Which orbitals give the best lower bound from a few operators: 6 electrons in 6 orbitals of the molecule C1=NN=C1

The molecule C₂H₂N₂ (SMILES C1=NN=C1, with its heavy atoms numbered from the left). Bond lengths in Å: C1–N2 1.28; N2–N3 1.56; C1–H5 1.08. We keep 6 electrons in 6 localized RHF/cc-pVDZ orbitals, and freeze the other 22. Filled in the mean field: 1 = σ(C1–H5), 2 = σ(N2–N3), 3 = π(C1–N2). Empty: 4 = π*(C1–N2), 5 = σ*(N2–N3), 6 = σ*(C1–H5).

Let a_p and b_p remove an up and a down electron from orbital p, and E_pq = a_p†a_q + b_p†b_q. Then H = Σ h_pq E_pq + ½ Σ (pq|rs) (E_pq E_rs − δ_qr E_ps) is defined by these rounded integrals, with h_pq = h_qp and (pq|rs) = (qp|rs) = (rs|pq). Any others are set to zero. That can drop small repulsion integrals, apart from their mean field, which we add to h. With that and the rounding, this H is only a model of the active space. Energies are in millihartree.
h11 = −2691, h22 = −2719, h33 = −2533, h44 = −2272, h55 = −2000, h66 = −1752, h12 = 84, h15 = 13, h16 = −242, h25 = −253, h26 = −7, h34 = 36, h56 = 16
(11|11) = 713, (11|22) = 245, (11|33) = 369, (11|44) = 423, (11|55) = 241, (11|66) = 652, (22|22) = 685, (22|33) = 421, (22|44) = 410, (22|55) = 645, (22|66) = 253, (33|33) = 512, (33|44) = 510, (33|55) = 423, (33|66) = 366, (44|44) = 542, (44|55) = 416, (44|66) = 415, (55|55) = 661, (55|66) = 248, (66|66) = 654
(12|12) = 5, (13|13) = 17, (14|14) = 32, (15|15) = 2, (16|16) = 153, (23|23) = 15, (24|24) = 14, (25|25) = 192, (26|26) = 7, (34|34) = 156, (35|35) = 13, (36|36) = 10, (45|45) = 14, (46|46) = 20, (56|56) = 4
(11|12) = 24, (11|15) = 19, (11|16) = 21, (11|25) = 34, (11|26) = −30, (11|34) = 112, (11|56) = 9, (22|12) = −25, (22|15) = −13, (22|16) = 39, (22|26) = 41, (22|34) = −104, (22|56) = −2, (33|12) = −15, (33|15) = −6, (33|16) = 75, (33|25) = 100, (33|26) = 7, (33|34) = −43, (33|56) = 13, (44|12) = −11, (44|15) = −2, (44|16) = 94, (44|25) = 102, (44|26) = 5, (44|34) = −13, (44|56) = 16, (55|12) = −23, (55|15) = −13, (55|16) = 39, (55|26) = 40, (55|34) = −116, (66|12) = 20, (66|15) = 16, (66|25) = 32, (66|26) = −30, (66|34) = 104, (66|56) = 8
(12|15) = 2, (12|16) = −13, (12|25) = −5, (12|26) = −4, (12|34) = 9, (13|14) = 22, (13|23) = −2, (13|36) = 11, (13|45) = 2, (13|46) = 16, (14|24) = −3, (14|35) = 2, (14|36) = 15, (14|46) = 22, (15|25) = −6, (15|26) = −2, (15|34) = 10, (16|25) = 7, (16|26) = 11, (16|34) = 36, (16|56) = 7, (23|24) = −13, (23|35) = 13, (23|45) = −13, (23|46) = −2, (24|35) = −12, (24|36) = −2, (24|45) = 13, (25|26) = −4, (25|34) = −60, (25|56) = 24, (26|34) = −17, (34|56) = −5, (35|45) = −13, (36|46) = 14

E₀ is the lowest energy of this finite-basis H for 6 electrons with total spin 0. ⟨H⟩ is linear in the moments γ_pq = ⟨E_pq⟩ and Γ(pq|rs) = ⟨E_pq E_rs⟩ − δ_qr γ_ps, the spin-free one- and two-electron reduced density matrices (RDMs). As H is real, we can take the state to be real, with γ_pq = γ_qp and Γ(pq|rs) = Γ(rs|pq) = Γ(qp|sr). Minimizing ⟨H⟩ over all values of the moments that meet a chosen set of necessary conditions is a semidefinite program, and gives a lower bound (the variational 2-RDM method, or bootstrap).

Our operators are the excitations E_pq, the triplet excitations M_pq = √6 b_p†a_q, the singlet pairs S_pq = b_q a_p + b_p a_q, the triplet pairs T_pq = √6 a_q a_p, the hole pairs S† and T†, and c_p = √2 a_p and c†. The square roots only clear fractions. Averaging a state over all directions of its spin leaves γ and Γ unchanged, so we always do so, for trial states too. Then γ and Γ determine the averages of our operators' products. Normal ordering gives
⟨E_pq†E_rs⟩ = δ_pr γ_qs + Γ(qp|rs)
⟨M_pq†M_rs⟩ = 3δ_pr γ_qs − Γ(qp|rs) − 2Γ(qs|rp)
⟨S_pq†S_rs⟩ = Γ(pr|qs) + Γ(ps|qr)
⟨T_pq†T_rs⟩ = Γ(pr|qs) − Γ(ps|qr)
For holes, add 2δ_pq w_rs + 2δ_rs w_pq − δ_ps w_rq − δ_rq w_ps to each Γ(pq|rs), where w = δ − γ.

The N-representability conditions that we impose are:
- Sum rules, two for the number of electrons and one for the total spin: Σ γ_pp = 6, Σ_r Γ(pq|rr) = 5γ_pq and Σ_r Γ(pr|rq) = −γ_pq.
- Box bounds: 0 ≤ γ_pp ≤ 2, 0 ≤ Γ(pp|qq) ≤ 4, and any other γ is within ±1 and Γ within ±2.
- ⟨A†A⟩ ≥ 0 for each single operator A above.
- The square O†O has ⟨O†O⟩ ≥ 0 for every real combination O of the operators in a chosen basis, so that their moment matrix ⟨A†B⟩ is positive semidefinite. It has a block for each type of operator, and the constant 1 counts as type E. Complete blocks give the P (S, T), Q (S†, T†) and G (E, M) conditions.

This H is small enough to diagonalize, so we do that first. To make a trial state, we take the main kets of the exact lowest state, and optimize and round their amplitudes. This trial state, which we don't normalize, gives an upper bound. In its kets, pq creates the singlet pair a_p†b_q† + a_q†b_p†, and pp creates a_p†b_p†.
ψ = 100|11 22 33⟩ − 21|11 22 44⟩ − 13|11 33 55⟩ − 8|22 33 66⟩ + 3|11 44 55⟩ − 2|11 23 45⟩ + 2|11 25 34⟩ + 2|13 22 46⟩ − 2|22 33 44⟩ + 2|22 44 66⟩ + |11 22 34⟩ + |11 26 34⟩ + |11 33 56⟩ + |12 33 66⟩ + |33 55 66⟩
Its energy is U ≈ −9989.065, and its correlation energy, counted from its first ket, is 79. The orbitals hold 1.98, 1.96, 1.91, 0.09, 0.04 and 0.02 electrons. By the gap we mean U minus the lower bound, and by a gain or loss a rise or fall of the lower bound. We also solve with complete blocks beforehand, and use that bound and E₀ to judge our progress and decide when to stop.

We start with these operators in the basis:
Complete blocks: S, T
The bound is then −10859.

A complete block is the same condition in any orbitals, but a few operators are not, and nor are the box bounds. We add up to 23 operators in these orbitals, and then start again in delocalized orbitals that span the same space. To set that budget, we made a first run in each set of orbitals, not shown here. Each could go past 11 operators while its gap was still large, but had to stop once it had 23 or more. They added 23 and 23 respectively, and both were cut off with their gaps still large. We took the smallest number, but at least 11. At each step we look for single operators or small groups that would rule out the current minimizer, and shortlist them, mainly by cheap estimates that use ψ. We try each candidate by solving again, and keep the one that raises the bound most per operator. Those that we show or work through are picked afterwards: the winner, and a sample that favours large gains and violations. Choices are made before rounding, and ties or very near ties are broken arbitrarily. Gains, losses and computed bounds follow from the rounded gaps, so a very small gain or loss shows as zero. Moments, matrix entries, weights and other diagnostics are each rounded from unrounded values, so they can disagree in the last digits, or show as zero when small. Numbers are computed in floating point unless they are called proved. Proved bounds are rounded outwards, and the windows between them come from the printed numbers, as do percentages. By the minimizer we mean the optimal moments, taken near their analytic centre if they aren't unique.

In tables, O combines the new operators, and perhaps some already in the basis, so that its square has a negative average at the minimizer.

Steps 1 to 13, showing only what we keep:
step | gap | add | O | ⟨O†O⟩ | in ψ | gain
1 | 870 | T13†, T14† | T13† + T14† | −5.3 | 0.04 | 316
2 | 554 | M11, M21 | M21 − 0.9 M11 | −6.3 | 0.12 | 77
3 | 477 | E11, E22, E34 | E34 + 0.8 E11 − 0.8 E22 | −2.2 | 0.16 | 130
4 | 347 | E52 | E34 − 0.5 E52 + 0.3 E11 | −0.36 | 0.84 | 32
5 | 315 | E33 | E33 − 0.9 E11 + 0.7 E52 | −1.2 | 1.2 | 24
6 | 291.3 | E43 | E34 + 0.7 E11 − 0.7 E22 + 0.5 E43 | −0.31 | 0.22 | 30.0
7 | 261.3 | E12 | E12 − 0.7 E22 + 0.7 E33 | −2.4 | 0.13 | 33.5
8 | 227.8 | E25 | E25 − 0.7 E22 + 0.7 E33 + 0.4 E52 | −0.94 | 0.26 | 32.5
9 | 195.3 | E26 | E26 + 0.8 E33 − 0.7 E11 | −1.0 | 0.14 | 35.5
10 | 159.8 | E55 | E11 − E22 − 0.9 E55 + 0.6 E34 | −0.35 | 0.063 | 25.0
11 | 134.8 | E16 | E16 − 0.7 E22 + 0.7 E33 | −1.2 | 0.13 | 16.2
12 | 118.6 | E66 | E25 − 0.6 E66 + 0.2 E52 | −0.069 | 0.027 | 17.6
13 | 101.0 | E15 | E15 + 0.7 E11 − 0.7 E22 | −0.62 | 0.049 | 10.0

The dual solution is a certificate: it writes ⟨H⟩ as the bound plus nonnegative terms, such as weighted squares. A term's slack is its value in ψ, so the slacks add up to the gap and show where the bound, or ψ, falls short. In a tight certificate, an operator's square can therefore have a large weight only if the operator nearly annihilates ψ. A certificate's split into squares isn't unique, so squares that we quote in different places can come from different splits. If a square averages to −v at the minimizer, forcing it up to zero should raise the bound by about kv²/2, where k is its stiffness. A new operator often gains more than that, since it allows other squares too. One extra solve gives the stiffness of every square: 1/k = gᵀ(∇²Φ)⁻¹g, where g is the gradient of that average with respect to the independent moments, and Φ = −μ Σ log det is the interior-point solver's barrier, summed over the blocks and scalar inequalities, at the central path's point with μ = gap/200.

Step 14. The gap is 91.0. We try 29 candidates, and show 11.
Slack in each block or other part of the certificate, leaving out any that rounds to zero: single operators 4, E 13, M 1, S 59, T 13, T† 1.
Terms with most slack, taking at most one from each block: the square of S66 + 0.72 S44 + 0.49 S33 + 0.43 S11 + … with weight 29 has 32; the square of T45 − 0.77 T24 + 0.22 T46 − 0.17 T14 + … with weight 37 has 8.
(a) The minimizer has Γ(16|16) = −0.31 (−0.16 in ψ; coefficient 153 in ⟨H⟩, counting every term with this moment), Γ(12|61) = 0.034 (0.000 in ψ; coefficient −26 in ⟨H⟩), Γ(12|16) = 0.16 (0.00 in ψ; coefficient −26 in ⟨H⟩), γ11 = 1.95, γ22 = 1.95, γ26 = 0.005, γ66 = 0.051, Γ(12|21) = −1.87 and Γ(16|61) = −0.015. For O = E16 − 0.6 E12 + 0.2 E61,
⟨O†O⟩ = [γ66 + Γ(16|61)] + 0.36[γ22 + Γ(12|21)] + 0.04[γ11 + Γ(16|61)] − 1.2[γ26 + Γ(12|61)] + 0.4Γ(16|16) − 0.24Γ(12|16) = 0.036 + 0.029 + 0.077 − 0.047 − 0.124 − 0.038 = −0.067, against 0.035 in ψ.
Adding E61 would give the enlarged matrix the lowest eigenvalue −0.087, whose eigenvector's square has stiffness 1200, which suggests a gain of 4.5. It gains 10.4.
(b) The minimizer has Γ(23|23) = −1.57 (0.00 in ψ; coefficient 15 in ⟨H⟩), γ33 = 1.86, Γ(22|22) = 1.91 and Γ(33|33) = 1.79. For O = S22† + S33†,
⟨O†O⟩ = [4 − 4γ22 + 2Γ(22|22)] + [4 − 4γ33 + 2Γ(33|33)] + 4Γ(23|23) = 0.02 + 0.14 − 6.28 = −6.12, against 0.24 in ψ.
Adding S22† and S33† would give eigenvalue −3.1 and stiffness 3.0, so we expect 14. They gain 5.7.
Gains from other candidates: the constant → 9.3; E44 → 9.3; M23 and M32 → 5.9; M25 → 0.1; M34 → 3.1; M44 → 0.3; S11†, S22† and S33† → 16.9; S11† and S34† → 5.8; T24† → 1.5.
We keep E61, which moves an electron from σ(C1–H5) to σ*(C1–H5). To see why E16 and E61 go together, note that E16|22 33 66⟩ = E61|11 22 33⟩. These kets have amplitudes −8 and 100 in ψ, so they cancel in E16 + 0.08 E61. Its square averages to 0.0010 in ψ, against 0.014 for E16 alone. The new certificate has E61 in the square of E16 + 0.15 E61 + 0.14 E34 + 0.12 E25 + …, with weight 238, and its cross terms with E61 supply 71 of the coefficient 153 of Γ(16|16) in ⟨H⟩.

Step 15. The gap is 80.6. We try 29 candidates, and show 9.
(a) The minimizer has Γ(13|32) = 0.12 (0.00 in ψ; coefficient −4 in ⟨H⟩) and γ11 = 1.958 (1.985 in ψ). For A = M21, B = M11 and C = M33,
⟨A†A⟩ = 3γ11 − 2Γ(11|22) − Γ(12|21) = 0.077
⟨A†B⟩ = −3Γ(11|12) = 0.050, ⟨B†B⟩ = 3γ11 − 3Γ(11|11) = 0.033
⟨A†C⟩ = −Γ(12|33) − 2Γ(13|32) = −0.114, ⟨B†C⟩ = −Γ(11|33) − 2Γ(13|31) = −0.039, ⟨C†C⟩ = 3γ33 − 3Γ(33|33) = 0.18
So O = A − 0.7B + 0.4C has ⟨O†O⟩ = −0.017, against 0.13 in ψ.
Adding M33 would give eigenvalue −0.011 and stiffness 48, so we expect less than 0.1. It gains 0.0.
(b) The minimizer has γ12 = −0.09 (0.00 in ψ; coefficient 168 in ⟨H⟩) and γ15 = 0.08 (0.00 in ψ; coefficient 26 in ⟨H⟩). For A = E15, B = E12, C = E11 and D = 1,
⟨A†A⟩ = γ55 + Γ(15|51) = 0.024
⟨A†B⟩ = γ25 + Γ(12|51) = 0.003, ⟨B†B⟩ = γ22 + Γ(12|21) = 0.041
⟨A†C⟩ = γ15 + Γ(11|15) = 0.099, ⟨B†C⟩ = γ12 + Γ(11|12) = −0.106, ⟨C†C⟩ = γ11 + Γ(11|11) = 3.90
⟨A†D⟩ = γ15 = 0.078, ⟨B†D⟩ = γ12 = −0.090, ⟨C†D⟩ = γ11 = 1.958, ⟨D†D⟩ = 1
So O = A − 0.9B + 0.6C − 1.4D has ⟨O†O⟩ = −0.086, against 0.065 in ψ.
Adding the constant would give eigenvalue −0.043 and stiffness 2800, so we expect 2.6. It gains 8.4.
Gains from other candidates: E44 → 8.4; E62 → 0.7; M15 → 0.7; M23 and M32 → 5.4; S11†, S22† and S33† → 16.3; S22† and S33† → 5.2; T24† → 0.7.
We keep the constant.

Step 16. The gap is 72.2. We try 29 candidates, and show 7.
(a) The minimizer has Γ(12|12) = 0.53 (0.00 in ψ; coefficient 5 in ⟨H⟩), γ11 = 1.95, γ22 = 1.96 and Γ(12|21) = −1.88. For O = E12 − E21,
⟨O†O⟩ = [γ22 + Γ(12|21)] + [γ11 + Γ(12|21)] − 2Γ(12|12) = 0.08 + 0.07 − 1.06 = −0.91, against 0.054 in ψ.
Adding E21 would give eigenvalue −0.63 and stiffness 4.0, so we expect 0.8. It gains 7.7.
(b) The minimizer has Γ(23|23) = −1.61 (0.00 in ψ; coefficient 15 in ⟨H⟩), Γ(13|13) = −1.43 (0.01 in ψ; coefficient 17 in ⟨H⟩), γ33 = 1.94, Γ(11|11) = 1.94, Γ(22|22) = 1.92 and Γ(33|33) = 1.92. For O = S33† + 0.7 S22† + 0.6 S11†,
⟨O†O⟩ = [4 − 4γ33 + 2Γ(33|33)] + 0.49[4 − 4γ22 + 2Γ(22|22)] + 0.36[4 − 4γ11 + 2Γ(11|11)] + 2.8Γ(23|23) + 2.4Γ(13|13) + 1.68Γ(12|12) = 0.08 + 0.00 + 0.03 − 4.51 − 3.43 + 0.89 = −6.94, against 0.23 in ψ.
Adding S11†, S22† and S33† would give eigenvalue −3.7 and stiffness 12, so we expect 82, except that a gain can't exceed the gap. They gain 19.8.
Gains from other candidates: E23 and E32 → 5.3; M13 and M31 → 5.3; S22† and S33† → 5.4; T23† → 0.1; T24† → 2.8.
We keep E21, which moves an electron from σ(C1–H5) to σ(N2–N3). Since E21 puts an electron into the nearly full σ(N2–N3), it nearly annihilates ψ, and its square averages to only 0.039 there. The new certificate has E21 in the square of E26 − 0.98 E21 − 0.66 E34 − 1.5 + …, with weight 12, and its cross terms with E21 supply 16 of the coefficient 18 of Γ(12|34) in ⟨H⟩.

Step 17. The gap is 64.5. We try 29 candidates, and show 7.
Terms with most slack: the square of S66 + 0.98 S44 + 0.88 S33 + 0.78 S25 + … with weight 7.5 has 30.
(a) The minimizer has Γ(23|23) = −1.43 (0.00 in ψ; coefficient 15 in ⟨H⟩), Γ(13|13) = −1.23 (0.01 in ψ; coefficient 17 in ⟨H⟩), γ11 = 1.96, γ22 = 1.95, γ33 = 1.94, Γ(11|11) = 1.94, Γ(12|12) = 0.01, Γ(22|22) = 1.92 and Γ(33|33) = 1.91. For O = S33† + 0.8 S22† + 0.7 S11†,
⟨O†O⟩ = [4 − 4γ33 + 2Γ(33|33)] + 0.64[4 − 4γ22 + 2Γ(22|22)] + 0.49[4 − 4γ11 + 2Γ(11|11)] + 3.2Γ(23|23) + 2.8Γ(13|13) + 2.24Γ(12|12) = 0.06 + 0.03 + 0.02 − 4.58 − 3.44 + 0.02 = −7.89, against 0.25 in ψ.
Adding S11†, S22† and S33† would give eigenvalue −3.7 and stiffness 14, so we expect 96, except that a gain can't exceed the gap. They gain 20.2.
(b) The minimizer has Γ(22|33) = 3.83 and Γ(23|32) = −1.91. For O = M23 − M32,
⟨O†O⟩ = [3γ33 − 2Γ(22|33) − Γ(23|32)] + [3γ22 − 2Γ(22|33) − Γ(23|32)] + 6Γ(23|23) = 0.07 + 0.10 − 8.58 = −8.41, against 0.36 in ψ.
Adding M23 and M32 would give eigenvalue −4.2 and stiffness 2.2, so we expect 19. They gain 10.0, though neither helps alone.
(c) The minimizer has Γ(13|42) = −0.22 (0.00 in ψ; coefficient 0 in ⟨H⟩). For A = T14† and B = T23†,
⟨A†A⟩ = 6 − 3γ11 − 3γ44 + Γ(11|44) − Γ(14|41) = 0.08
⟨A†B⟩ = Γ(12|43) − Γ(13|42) = 0.23, ⟨B†B⟩ = 6 − 3γ22 − 3γ33 + Γ(22|33) − Γ(23|32) = 0.08
So O = A − B has ⟨O†O⟩ = −0.30, against 0.047 in ψ.
Adding T23† would give eigenvalue −0.16 and stiffness 12, so we expect 0.2. It gains 0.1.
Gains from other candidates: E23 and E32 → 9.7; M13 and M31 → 7.6; M34 → 2.5; S22† and S33† → 10.0.
We keep S11†, S22† and S33†.

With 23 operators added, the bound is −10033.4 and the gap is 44.3.

The sum-of-squares certificate for the conditions that we chose, rounded to rational numbers and verified in exact arithmetic, proves E₀ ≥ −10033.4. These are some of its main squares:
weight | operator | slack
229 | E25 − 0.4 E22 − 0.27 E55 + 1.25 + … | 2.1
166 | E11 + 0.73 E34 + 0.72 E66 − 0.89 + … | 1.4
91 | S44 + 0.22 S33 + 0.13 S16 + 0.08 S34 + … | 1.8
The sum E22 + E55 counts the electrons in σ(N2–N3) and σ*(N2–N3) together, and that number fluctuates much less than its parts: its variance is 0.00074 in ψ, against 0.071 for E22 alone.
The sum E11 + E66 counts the electrons in σ(C1–H5) and σ*(C1–H5) together, and that number fluctuates much less than its parts: its variance is 0.0022 in ψ, against 0.029 for E11 alone.
Note that S44|11 22 44⟩ = S33|11 22 33⟩. These kets have amplitudes −21 and 100 in ψ, so they cancel in S44 + 0.21 S33. Its square averages to 0.0017 in ψ, against 0.17 for S44 alone.

With the trial state, we have proved −10033.4 ≤ E₀ ≤ −9989.0, a window of 44.4, or 56% of ψ's correlation energy. Our earlier diagonalization gave E₀ ≈ −9990.2, so the lower bound is off by 43.2 and the upper by 1.2.

Now take delocalized orbitals. In terms of the first set of orbitals χ, they are:
1 = σ(C1–H5) − σ(N2–N3) ≈ 0.84χ1 − 0.55χ2
2 = σ(C1–H5) + σ(N2–N3) ≈ 0.55χ1 + 0.84χ2
3 = π(C1–N2) ≈ χ3
4 = π*(C1–N2) ≈ χ4
5 = σ*(N2–N3) ≈ 0.97χ5 − 0.26χ6
6 = σ*(C1–H5) ≈ 0.26χ5 + 0.97χ6
The integrals are rounded afresh, so E₀ may change a little:
h11 = −2777, h22 = −2633, h33 = −2533, h44 = −2272, h55 = −1992, h66 = −1760, h12 = 46, h15 = 195, h16 = −153, h25 = −162, h26 = −188, h34 = 36, h56 = −48
(11|11) = 501, (11|22) = 450, (11|33) = 398, (11|44) = 429, (11|55) = 389, (11|66) = 507, (22|22) = 487, (22|33) = 392, (22|44) = 404, (22|55) = 494, (22|66) = 400, (33|33) = 512, (33|44) = 510, (33|55) = 413, (33|66) = 376, (44|44) = 542, (44|55) = 408, (44|66) = 423, (55|55) = 611, (55|66) = 294, (66|66) = 611
(12|12) = 210, (13|13) = 18, (14|14) = 30, (15|15) = 69, (16|16) = 95, (23|23) = 13, (24|24) = 16, (25|25) = 124, (26|26) = 66, (34|34) = 156, (35|35) = 13, (36|36) = 11, (45|45) = 14, (46|46) = 21, (56|56) = 50
(11|12) = 70, (11|15) = −18, (11|16) = 31, (11|25) = 23, (11|26) = 23, (11|34) = 38, (11|56) = −27, (22|12) = −58, (22|15) = −6, (22|16) = 8, (22|25) = −3, (22|26) = 26, (22|34) = −30, (22|56) = 28, (33|12) = −29, (33|15) = −73, (33|16) = 42, (33|25) = 66, (33|26) = 66, (33|34) = −43, (33|56) = 26, (44|15) = −75, (44|16) = 59, (44|25) = 67, (44|26) = 76, (44|34) = −13, (44|56) = 14, (55|12) = −171, (55|15) = −6, (55|16) = 7, (55|25) = −26, (55|26) = 42, (55|34) = −99, (55|56) = 89, (66|12) = 168, (66|15) = −16, (66|16) = 15, (66|25) = 46, (66|26) = −6, (66|34) = 87, (66|56) = −81
(12|15) = 3, (12|16) = 9, (12|25) = 28, (12|26) = −29, (12|34) = 102, (12|56) = −92, (13|14) = 11, (13|24) = 16, (13|35) = −10, (13|36) = 7, (13|45) = 4, (13|46) = 16, (14|23) = 17, (14|24) = 7, (14|35) = 5, (14|36) = 15, (14|45) = −13, (14|46) = 16, (15|16) = −11, (15|25) = −80, (15|26) = −42, (15|34) = 30, (15|56) = −14, (16|25) = −33, (16|26) = 62, (16|34) = 49, (23|24) = −2, (23|35) = 8, (23|36) = 8, (23|45) = −11, (23|46) = 4, (24|35) = −11, (24|36) = 4, (24|45) = 7, (24|46) = 14, (25|26) = 17, (25|34) = −45, (26|34) = −6, (26|56) = 24, (34|56) = −59, (35|45) = −11, (35|46) = −7, (36|45) = −7, (36|46) = 12

As before, we first diagonalize H, solve with complete blocks, and make a trial state:
ψ = 200|11 22 33⟩ − 41|11 22 44⟩ − 18|11 33 55⟩ − 11|12 33 55⟩ − 10|22 33 66⟩ − 8|22 33 55⟩ − 7|11 33 66⟩ + 7|12 33 66⟩ − 5|12 33 56⟩ − 4|11 23 45⟩ + 4|11 44 55⟩ − 4|22 33 44⟩ + 3|13 22 46⟩ − 3|15 22 34⟩ + 2|11 25 34⟩ − 2|11 33 56⟩ + 2|12 44 55⟩ − 2|14 22 35⟩ − 2|16 22 34⟩ + 2|22 44 55⟩ + 2|22 44 66⟩ + 2|33 55 66⟩ + |12 44 56⟩ − |12 44 66⟩
Its energy is U ≈ −9986.730, and its correlation energy, counted from its first ket, is 79. The orbitals hold 1.98, 1.97, 1.91, 0.09, 0.04 and 0.02 electrons, each rounded separately.

With the same starting basis, the bound is −11488.

Step 1. The gap is 1501. We try 12 candidates, and show 10.
Slack by part: single operators 14, S 1063, T 424.
Terms with most slack: the square of S22 + 0.9 S11 + 0.25 S55 + 0.24 S15 + … with weight 70 has 476; the square of T24 + 0.87 T13 + 0.57 T14 + 0.44 T35 + … with weight 48 has 224.
(a) The minimizer has Γ(12|12) = −1.99 (0.01 in ψ; coefficient 210 in ⟨H⟩), Γ(12|43) = −1.75 (0.00 in ψ; coefficient 204 in ⟨H⟩), Γ(12|34) = −1.71 (0.00 in ψ; coefficient 204 in ⟨H⟩), γ11 = 2.00, γ22 = 1.99, γ44 = 0.58, Γ(12|21) = −1.99 and Γ(34|43) = 0.03. For O = E12 + E21 + 0.8 E34,
⟨O†O⟩ = [γ22 + Γ(12|21)] + [γ11 + Γ(12|21)] + 0.64[γ44 + Γ(34|43)] + 2Γ(12|12) + 1.6Γ(12|43) + 1.6Γ(12|34) = 0.00 + 0.01 + 0.39 − 3.98 − 2.80 − 2.74 = −9.12, against 0.15 in ψ.
Adding E12, E21 and E34 would give eigenvalue −3.5 and stiffness 310, so we expect 1899, except that a gain can't exceed the gap. They gain 816.
(b) The minimizer has Γ(11|22) = 3.98. For O = M12 − M21,
⟨O†O⟩ = [3γ22 − 2Γ(11|22) − Γ(12|21)] + [3γ11 − 2Γ(11|22) − Γ(12|21)] + 6Γ(12|12) = 0.00 + 0.03 − 11.94 = −11.91, against 0.2 in ψ.
Adding M12 and M21 would give eigenvalue −6.0 and stiffness 47, so we expect 846. They gain 461.
(c) For O = E12 + E21,
⟨O†O⟩ = [γ22 + Γ(12|21)] + [γ11 + Γ(12|21)] + 2Γ(12|12) = 0.00 + 0.01 − 3.98 = −3.97, against 0.10 in ψ.
Adding E12 and E21 would give eigenvalue −2.0 and stiffness 320, so we expect 640. They gain 461.
Gains from other candidates: E12, E21 and E43 → 756; M11 and M12 → 368; M11, M12 and M22 → 374; M13, M23 and M32 → 75; S11† and S12† → 369; S11† and S22† → 465; T14† and T23† → 185.
We keep E12, E21 and E34. The new certificate has E34 in the square of E12 + 0.77 E21 + 0.57 E34, with weight 152, and its cross terms with E34 supply 172 of the coefficient 204 of Γ(12|43) in ⟨H⟩.

Step 2. The gap is 685. We try 24 candidates, and show 9.
Terms with most slack: the square of S12 + 0.64 S11 + 0.38 S25 − 0.38 S22 + … with weight 67 has 262; the square of T35 + 0.78 T14 − 0.75 T45 + 0.72 T13 + … with weight 29 has 116.
(a) The minimizer has Γ(11|12) = −1.27 (0.01 in ψ; coefficient 140 in ⟨H⟩), γ11 = 2.00, γ12 = 0.02, γ22 = 1.81, Γ(11|11) = 2.00, Γ(11|22) = 3.62 and Γ(12|21) = −1.81. For O = S11† + S12†,
⟨O†O⟩ = [4 − 4γ11 + 2Γ(11|11)] + [2 − γ11 − γ22 + Γ(11|22) + Γ(12|21)] + 2[2Γ(11|12) − 2γ12] = 0.00 + 0.00 − 5.16 = −5.16, against 0.04 in ψ.
Adding S11† and S12† would give eigenvalue −2.6 and stiffness 160, so we expect 541. They gain 229.
(b) For O = M11 − 0.9 M21,
⟨O†O⟩ = [3γ11 − 3Γ(11|11)] + 0.81[3γ11 − 2Γ(11|22) − Γ(12|21)] + 5.4Γ(11|12) = 0.00 + 0.46 − 6.86 = −6.40, against 0.14 in ψ.
Adding M11 and M21 would give eigenvalue −3.5 and stiffness 37, so we expect 227. They gain 150.
(c) The minimizer has Γ(12|34) = −0.23 (0.00 in ψ; coefficient 204 in ⟨H⟩) and Γ(22|34) = 0.53 (0.00 in ψ; coefficient −60 in ⟨H⟩). For A = E21, B = E34 and C = E22,
⟨A†A⟩ = γ11 + Γ(12|21) = 0.19
⟨A†B⟩ = Γ(12|34) = −0.23, ⟨B†B⟩ = γ44 + Γ(34|43) = 0.28
⟨A†C⟩ = γ12 + Γ(12|22) = 0.44, ⟨B†C⟩ = Γ(22|34) = 0.53, ⟨C†C⟩ = γ22 + Γ(22|22) = 3.43
So O = A + 0.9B − 0.3C has ⟨O†O⟩ = −0.24, against 0.46 in ψ.
Adding E22 would give eigenvalue −0.18 and stiffness 360, so we expect 6. It gains 13.
Gains from other candidates: E11 → 75; E15 → 20; E26 → 10; E51 → 27; E61 → 29; M11 and M12 → 211.
We keep S11† and S12†. Since S12† puts an electron into the nearly full orbital 1, it nearly annihilates ψ, and its square averages to only 0.021 there. The new certificate has S12† in the square of S12† + 0.96 S11†, with weight 58.

Step 3. The gap is 456. We try 31 candidates, and show 10.
Slack by part: single operators 3, E 14, S 253, S† 2, T 184.
(a) The minimizer has Γ(12|44) = −0.245 (0.00 in ψ; coefficient 0 in ⟨H⟩), γ11 = 1.97, γ22 = 1.86, γ44 = 0.31, Γ(12|12) = −0.02, Γ(12|21) = −1.80 and Γ(44|44) = 0.25. For O = E12 + 0.6 E21 + 0.6 E44,
⟨O†O⟩ = [γ22 + Γ(12|21)] + 0.36[γ11 + Γ(12|21)] + 0.36[γ44 + Γ(44|44)] + 1.2Γ(12|12) + 1.92Γ(12|44) = 0.060 + 0.061 + 0.202 − 0.024 − 0.470 = −0.171, against 0.12 in ψ.
Adding E44 would give eigenvalue −0.15 and stiffness 160, so we expect 2. It gains 7.
(b) The minimizer has Γ(13|13) = −0.81 (0.01 in ψ; coefficient 18 in ⟨H⟩), Γ(33|33) = 1.14 (1.91 in ψ), γ33 = 1.26 and Γ(11|11) = 1.96. For O = S11† + 0.7 S33†,
⟨O†O⟩ = [4 − 4γ11 + 2Γ(11|11)] + 0.49[4 − 4γ33 + 2Γ(33|33)] + 2.8Γ(13|13) = 0.04 + 0.61 − 2.27 = −1.62, against 0.12 in ψ.
Adding S33† would give eigenvalue −1.3 and stiffness 1.9, so we expect 2. It gains 1. The new minimizer satisfies this square mainly by moving Γ(13|13) from −0.81 to −0.13.
(c) The minimizer has Γ(12|51) = −1.17 (0.00 in ψ; coefficient 6 in ⟨H⟩) and Γ(15|51) = −0.42. For O = E21 + 0.6 E51,
⟨O†O⟩ = [γ11 + Γ(12|21)] + 0.36[γ11 + Γ(15|51)] + 1.2Γ(12|51) = 0.17 + 0.56 − 1.40 = −0.67, against 0.75 in ψ.
Adding E51 would give eigenvalue −0.74 and stiffness 75, so we expect 21. It gains 36.
Gains from other candidates: E15 → 33; E25 → 29; E33 → 15; E55 → 26; M13, M23 and M32 → 17; S15† → 21; T13†, T14† and T23† → 53.
We keep E51. The new certificate has E51 in the square of E12 + 0.94 E21 + 0.76 E34 + 0.18 E51, with weight 97, and its cross terms with E51 supply 26 of the coefficient 60 of Γ(15|34) in ⟨H⟩.

Step 4. The gap is 420. We try 29 candidates, and show 10.
Terms with most slack: the square of T24 + 0.99 T35 − 0.99 T45 + 0.94 T36 + … with weight 25 has 86; the square of S14 + 0.75 S13 + 0.56 S46 + 0.52 S24 + … with weight 55 has 69; the square of E12 + 0.94 E21 + 0.76 E34 + 0.18 E51 with weight 97 has 18.
(a) The minimizer has Γ(11|34) = −1.07 (0.00 in ψ; coefficient 76 in ⟨H⟩), Γ(22|34) = 1.04 (0.00 in ψ; coefficient −60 in ⟨H⟩), γ11 = 1.95, γ22 = 1.87, γ44 = 0.30, Γ(11|11) = 1.94, Γ(11|22) = 3.68, Γ(22|22) = 1.74 and Γ(34|43) = 0.02. For O = E34 + 0.8 E11 − 0.8 E22,
⟨O†O⟩ = [γ44 + Γ(34|43)] + 0.64[γ11 + Γ(11|11)] + 0.64[γ22 + Γ(22|22)] + 1.6Γ(11|34) − 1.6Γ(22|34) − 1.28Γ(11|22) = 0.32 + 2.49 + 2.31 − 1.71 − 1.66 − 4.71 = −2.96, against 0.12 in ψ.
Adding E11 and E22 would give eigenvalue −1.6 and stiffness 83, so we expect 106. They gain 73, and separately they gain 17 and 6.
(b) The minimizer has Γ(12|22) = 0.52 (0.00 in ψ; coefficient −116 in ⟨H⟩), γ12 = −0.25 (0.01 in ψ; coefficient 92 in ⟨H⟩) and Γ(12|21) = −1.79. For O = S12† − S22†,
⟨O†O⟩ = [2 − γ11 − γ22 + Γ(11|22) + Γ(12|21)] + [4 − 4γ22 + 2Γ(22|22)] − 2[2Γ(12|22) − 2γ12] = 0.07 + 0.00 − 3.08 = −3.01, against 0.09 in ψ.
Adding S22† would give eigenvalue −1.5 and stiffness 18, so we expect 20. It gains 11.
Gains from other candidates: E11 → 17; E16 → 24; E22 → 6; E43 → 14; E61 → 21; S33† → 1; S66† → 9; T23† and T24† → 44.
We keep E11 and E22. Note that E22|11 22 33⟩ = E11|11 22 33⟩. So this ket of ψ is annihilated by E22 − E11. Its square averages to 0.060 in ψ, against 3.9 for E22 alone. The new certificate has E11 in the square of E11 − 0.99 E22 + 0.87 E34 + 0.66 E21 + …, with weight 29, and its cross terms with E11 supply 51 of the coefficient 76 of Γ(11|34) in ⟨H⟩.

Step 5. The gap is 347. We try 30 candidates.
The off-diagonal moments that lower the minimizer's energy most, relative to ψ, are Γ(12|55) = 0.69 (0.03 in ψ; coefficient −342 in ⟨H⟩), Γ(12|66) = −0.52 (−0.01 in ψ; coefficient 336 in ⟨H⟩), Γ(12|65) = 0.55 (0.01 in ψ; coefficient −184 in ⟨H⟩) and γ15 = −0.18 (0.00 in ψ; coefficient 390 in ⟨H⟩).
As a check, we then solve for each operator not yet in block E, with these gains: the constant → 9; E13 → 0; E14 → 0; E15 → 13; E16 → 34; E23 → 0; E24 → 0; E25 → 18; E26 → 14; E31 → 0; E32 → 0; E33 → 3; E35 → 0; E36 → 0; E41 → 0; E42 → 0; E43 → 6; E44 → 5; E45 → 0; E46 → 0; E52 → 19; E53 → 0; E54 → 0; E55 → 17; E56 → 36; E61 → 28; E62 → 12; E63 → 0; E64 → 0; E65 → 26; E66 → 15.
The best of these is also the best of our candidates. We keep E56, which moves an electron from σ*(C1–H5) to σ*(N2–N3).

Steps 6 to 15, showing only what we keep:
step | gap | add | O | ⟨O†O⟩ | in ψ | gain
6 | 311 | E25, E26, E33, E43 | E26 − 0.9 E11 + 0.9 E33 + 0.8 E25 − 0.5 E43 | −3.0 | 0.60 | 85
7 | 225.9 | E16 | E12 + E16 | −1.0 | 0.04 | 38.0
8 | 187.9 | E55 | E12 − E55 + 0.9 E21 | −1.3 | 0.04 | 30.5
9 | 157.4 | E15 | E15 + 0.6 E22 − 0.6 E33 | −0.55 | 0.085 | 26.3
10 | 131.1 | E52 | E25 − 0.9 E16 − 0.3 E43 + 0.3 E52 | −0.10 | 0.19 | 17.9
11 | 113.2 | E44 | E22 − E44 − 0.9 E12 + 0.9 E15 − 0.9 E33 | −0.37 | 0.14 | 11.7
12 | 101.5 | 1 | E12 − 0.7 E22 − 0.6 E55 + 1.4 | −0.049 | 0.030 | 8.7
13 | 92.8 | S33† | S11† + S33† | −5.5 | 0.21 | 7.3
14 | 85.5 | S22† | S22† + S33† | −7.1 | 0.20 | 10.2
15 | 75.3 | S14†, S23† | S14† + 0.9 S23† | −0.76 | 0.023 | 11.9

With 23 operators added, the bound is −10050.1 and the gap is 63.4.

The sum-of-squares certificate for the conditions that we chose, rounded to rational numbers and verified in exact arithmetic, proves E₀ ≥ −10050.2. These are some of its main squares:
weight | operator | slack
213 | E55 + 0.61 E22 − 0.61 E12 − 2.85 + … | 2
149 | E25 − 0.52 E15 + 0.34 E26 − 0.33 E34 + … | 3
137 | S55 + 0.22 S56 − 0.17 S12 + 0.12 S22 + … | 1

With the trial state, we have proved −10050.2 ≤ E₀ ≤ −9986.7, a window of 63.5, or 80% of ψ's correlation energy. Our earlier diagonalization gave E₀ ≈ −9988.3, so the lower bound is off by 61.9 and the upper by 1.6.

Each set of orbitals has its own trial state, and complete blocks would leave them gaps of 7.69 and 8.07. So to compare them, we give how far each gap is above that:
operators added, at most | localized orbitals | delocalized orbitals
0 | 862 | 1493
5 | 469 | 448
9 | 283.6 | 303
14 | 127.1 | 179.8
18 | 72.9 | 93.4
23 | 36.6 | 55.3